Boundary terms in a cluster bound for the pair-hopping model on the chain at n = 1

Spin-½ electrons move on an infinite one-dimensional lattice. The bonds are j–(j+1). Each site has two bonds.

  H = Σ_bonds [−t T_ij − W P_ij],

with T_ij = Σ_σ (c†_iσ c_jσ + h.c.) and P_ij = c†_i↑ c†_i↓ c_j↓ c_j↑ + h.c. Here t = 1 and W = 1. There is n = 1 electron per site, and e is the ground-state energy per site.

Take 6 consecutive sites, numbered 1 to 6. Which equalities between the means of equivalent operators raise its lower bound on e most, starting from equal weights?

Bounds are rounded outwards (lower ones down, upper ones up). Gaps and percentages come from the printed numbers.

Averaging a ground state over the lattice's symmetries keeps its energy and gives equivalent terms equal means. So if a cluster operator h has the same total coefficient, for each type of term, as one cell of H, then e = ⟨h⟩, which is at least the lowest level λ of h over all sectors of particle number and Sᶻ. Particle–hole symmetry makes a chemical potential unnecessary. A cluster's means refer to the lowest state of h, or to a mixture if there are several. The cluster has the bonds 12 23 34 45 56. Equal weights give
  h = −0.2(T_12 + T_23 + T_34 + T_45 + T_56) − 0.2(P_12 + P_23 + P_34 + P_45 + P_56),
and e ≥ −1.7099. The largest sector has 400 states. Some of the means that should agree are (uncertified)
  T_12 1.752, T_23 0.796, T_34 1.611;
  P_12 0.528, P_23 0.162, P_34 0.463.

Upper bounds come from trial states. Uncorrelated sites, filled at random, have energy 0. A BCS state (on-site pair amplitudes up to 0.08) gives e ≤ −1.4775. Matrix-product states of bond dimension 16, 40 and 100 give e ≤ −1.5145, −1.5207 and −1.5214. A gap is the distance from a lower bound to −1.5214, relative to the energy 1.5214 gained over the uncorrelated sites.

If operators F and G are equivalent in the lattice, a multiple of F − G may be added to h, and the best one forces ⟨F⟩ = ⟨G⟩. Below, operators are averaged over the permutations generated by (1 6)(2 5)(3 4). We write q_i = n_i − 1, Y_ij = Σ_σ (c†_iσ c_jσ + h.c.)(n_i,−σ − n_j,−σ)² and R_kij = c†_k↑ c†_k↓ (c_i↓ c_j↑ + c_j↓ c_i↑) + h.c. For the five types of operator whose means disagree most, among simple ones on up to three orbitals, imposing just the most violated relation gives
  Y_12 − Y_23, with mean 1.104: e ≥ −1.6290;
  T_12 − T_23, with mean 0.956: e ≥ −1.6298;
  q_3² T_12 − q_3² T_45, with mean 0.597: e ≥ −1.6419;
  q_3² T_56 − q_2² T_45, with mean 0.588: e ≥ −1.6602;
  q_2² T_56 − q_1² T_45, with mean 0.570: e ≥ −1.6638.
Each step below makes such trials and keeps the best, reoptimizing all coefficients.
step | F | G | ⟨F⟩, ⟨G⟩ before | both after | lower bound | its rise as a share of the starting gap
1 | Y_12 | Y_23 | 1.628, 0.524 | 1.062 | −1.6290 | 43%
2 | T_25 | T_14 | −0.298, −0.746 | −0.529 | −1.6136 | 8.2%
3 | P_14 | P_25 | 0.188, 0.082 | 0.121 | −1.6059 | 4.1%
4 | P_12 | P_23 | 0.355, 0.299 | 0.318 | −1.6030 | 1.5%
5 | T_12 | T_23 | 1.293, 1.274 | 1.282 | −1.6023 | 0.4%
6 | q_1² T_23 | q_2² T_34 | 0.830, 0.766 | 0.775 | −1.6018 | 0.3%
7 | R_346 | R_124 | −0.230, −0.236 | −0.233 | −1.6018 | 0%
8 | Y_14 | Y_25 | −0.364, −0.368 | −0.366 | −1.6018 | 0%

Steps 1, 2, 3, 6, 7 and 8 bring in operators that h did not contain. Rounded to three decimals, the final certificate adds to h
  0.004(Y_12 − Y_23) + 0.069(T_25 − T_14) + 0.105(P_14 − P_25) + 0.111(P_12 − P_23) + 0.101(T_12 − T_23) + 0.014(q_1² T_23 − q_2² T_34) + 0.008(R_346 − R_124) + 0.007(Y_14 − Y_25).
With 0, 1, 2, … electrons the lowest levels are about 0.00, −0.38, −0.92, −1.17, −1.552, −1.573, −1.602, −1.573, −1.552, −1.17, −0.92, −0.38, 0.00. The proved minimum gives e ≥ −1.6018.

Optimizing the weights of H's terms imposes 4 relations and gives −1.6020. Whole families, with S_i the spin at i, X_ij = Σ_σ (c†_iσ c_jσ + h.c.)(n_i,−σ − ½) and S_ij = ½ c†_i σ c_j + h.c. (σ being the Pauli matrices), add to that:
family | more relations | lower bound | share of that gap closed
+ q_k² T_ij | 9 | −1.6017 | 0.4%
+ X_ij | 4 | −1.6018 | 0.2%
+ q_i² | 2 | −1.6018 | 0.2%
+ q_k² S_i·S_j | 14 | −1.6018 | 0.2%
+ q_i² q_j² | 4 | −1.6018 | 0.2%
+ S_k·S_ij | 5 | −1.6019 | 0.1%
+ R_kij | 5 | −1.6019 | 0.1%
+ q_k T_ij | 5 | −1.6019 | 0.1%
+ the families on up to two orbitals together | 24 | −1.6017 | 0.4%
+ the families on up to three orbitals together | 62 | −1.6017 | 0.4%
The single families' largest mismatches at the optimized weights are q_1² T_23 0.817 against q_2² T_34 0.771; X_35 −0.005 against X_13 −0.024; q_1² 0.630 against q_2² 0.606; q_3² S_4·S_5 −0.079 against q_1² S_2·S_3 −0.086; q_1² q_4² 0.390 against q_2² q_5² 0.375; S_3·S_46 0.127 against S_1·S_24 0.123; R_346 −0.229 against R_124 −0.237; q_1 T_24 0.245 against q_3 T_46 0.235.
The families q_i q_j, S_i·S_j, T_ij, Y_ij and P_ij, with 14 relations in all, gain next to nothing alone and have no row. The last row took 0.4 s from a warm start, and the eight chosen relations reach 99.9% of its gain over their starting point.

The gap 0.0803 of the best bound splits among the terms of H by the difference of their uncertified means:
term | coefficient per site | mean in the bound | in the best trial state | part of the gap
T_ij | −1 | 1.2816 | 1.2174 | 0.064
P_ij | −1 | 0.3201 | 0.3041 | 0.016

Result: −1.6017 ≤ e ≤ −1.5214, a gap of 5.3%. The lower bound comes from adding the family q_k² T_ij, by a separate certificate that is not shown. The best mean-field energy found, −1.4775, is too high by 0.0439 to 0.1242.